Enclosing the natural occupation numbers of β-propiolactone

β-Propiolactone, C₃H₄O₂, has the SMILES O=C1CCO1, whose order numbers its heavy atoms. The conformer taken has these (x, y, z) in Å and their images under x → −x: O1 (0, −0.14, 2.36), C2 (0, 0.05, 1.18), C3 (0, −0.77, −0.11), C4 (0, 0.61, −0.78), O5 (0, 1.27, 0.53), H on C3 (−0.89, −1.38, −0.25), H on C4 (−0.90, 0.87, −1.35). Ĥ is the Coulomb Hamiltonian of 6 electrons (32 more are frozen) in 10 orbitals: 14a′² 4a″² 15a′² of Hartree–Fock (RHF) in cc-pVDZ, and the span of their 7 most occupied MP2 natural virtuals. Its rounded integrals define a finite-basis problem, not the continuum one. Energies are in mEh, with totals counted from E(RHF) = −265.657 Eh. The Fock levels are 14a′ −522 (33% on O5), 4a″ −457 (43% on O5), 15a′ −444 (60% on O1), 5a″ 376 (58% on C2), 16a′ 525 (41% on C3), 17a′ 577 (36% on C4), 18a′ 734, 19a′ 885, 20a′ 992 and 6a″ 1131. Percentages are uncertified weights of orbitals on atoms and, below, of vectors in excitations i → a of the RHF determinant (only the largest are listed).

ψ is the lowest of 2528 ¹A′ states (in Cs), and n₁ ≥ … ≥ n₁₀ are the eigenvalues of its spin-summed one-electron density matrix. Given sharp floors L under its energy and β under the next level, bound them from the energies E and occupations of trial states φ: configuration interaction truncated by excitation rank. Bounds are rounded outwards. Widths are taken from the printed bounds; other table entries, intermediate steps and diagnostics use unrounded values.

As an exception, sums of occupations come from their rounded bounds. The margin (±) from Weyl's inequality is rounded up.

The second ¹A′ level (77% 4a″ → 5a″), rounded down, is β = 508. A verified Cholesky factorization of Ĥ − β plus a rank-one term proves that only ψ lies below it (this step needs the whole matrix, and is not timed below). A converged Temple bound gives L ≈ −49.8891. By Eckart, the angle between φ and ψ has sin²θ ≤ (E − L)/(β − L). Half of any orbital's occupation is a probability, sin²α, and no measurement separates two states by more than their angle, so α moves by at most θ. By min–max this holds for each n_k.

CISD lies 1.4914 above L, so θ ≤ arcsin √(1.4914/557.889) ≈ 0.05173. Its n₄ = 0.0181 has α = 0.0952, so ψ's lies between 2 sin²(0.0952 − θ) and 2 sin²(0.0952 + θ), in [0.003, 0.043]. Its n₃ = 1.9794 has α = 1.4692, so ψ's lies between 2 sin²(1.4692 − θ) and 2 sin²(1.4692 + θ), in [1.953, 1.996]. Weyl's inequality with the trace distance gives only n₄ = 0.0181 ± 0.104, which does not even prove it positive. The last column divides by the uncertified true n₄ = 0.0199.
φ | dimension | ms to find φ | E − L | θ ≤ | true θ (uncertified) | n₃ of φ | of ψ | n₄ of φ | of ψ | width/n₄
RHF | 1 | <0.1 | 49.9 | 0.304 | 0.17 | 2 | [1.821, 2] | 0 | [0, 0.179] | 9.0
CISD | 136 | 0.9 | 1.49 | 0.0518 | 0.022 | 1.9794 | [1.953, 1.996] | 0.0181 | [0.003, 0.043] | 2.0
CISDT | 604 | 22 | 0.716 | 0.0359 | 0.015 | 1.9783 | [1.961, 1.991] | 0.0189 | [0.007, 0.036] | 1.5
CISDTQ | 1528 | 320 | 0.0136 | 0.00495 | 0.0017 | 1.9774 | [1.9752, 1.9795] | 0.0198 | [0.0179, 0.0219] | 0.20
CISDTQ5 | 2268 | 3100 | 0.00177 | 0.00179 | 0.00060 | 1.9774 | [1.9766, 1.9782] | 0.0199 | [0.0191, 0.0206] | 0.075

With CISDTQ5's θ ≤ 0.00179:
occupation | φ's natural orbital | in φ | α | in ψ
n₁ | 99% 14a′ | 1.9870 | 1.4900 | [1.9864, 1.9876]
n₂ | 99% 15a′ | 1.9817 | 1.4749 | [1.9809, 1.9824]
n₃ | 100% 4a″ | 1.9774 | 1.4642 | [1.9766, 1.9782]
n₄ | 99% 5a″ | 0.0199 | 0.0998 | [0.0191, 0.0206]
n₅ | 51% 18a′ | 0.0147 | 0.0858 | [0.0140, 0.0154]
n₆ | 53% 20a′ | 0.0064 | 0.0567 | [0.00603, 0.00685]
n₇ | 47% 16a′ | 0.0057 | 0.0535 | [0.00534, 0.00611]
n₈ | 99% 6a″ | 0.0030 | 0.0387 | [0.00272, 0.00328]
n₉ | 49% 17a′ | 0.0029 | 0.0384 | [0.00267, 0.00323]
n₁₀ | 42% 19a′ | 0.0013 | 0.0258 | [0.00115, 0.00153]

The weak occupations, from n₄ on, add up to [0.0510, 0.0570], while 6 less the others gives [0.0518, 0.0561]. Between 0.02 and 1.98, a common rule for choosing active orbitals, lies n₃, and n₄ remains undecided. Lowering L by 0.1 would widen n₄ to [0.014, 0.026], by 1 to [0.006, 0.041] and by 10 to [0, 0.107].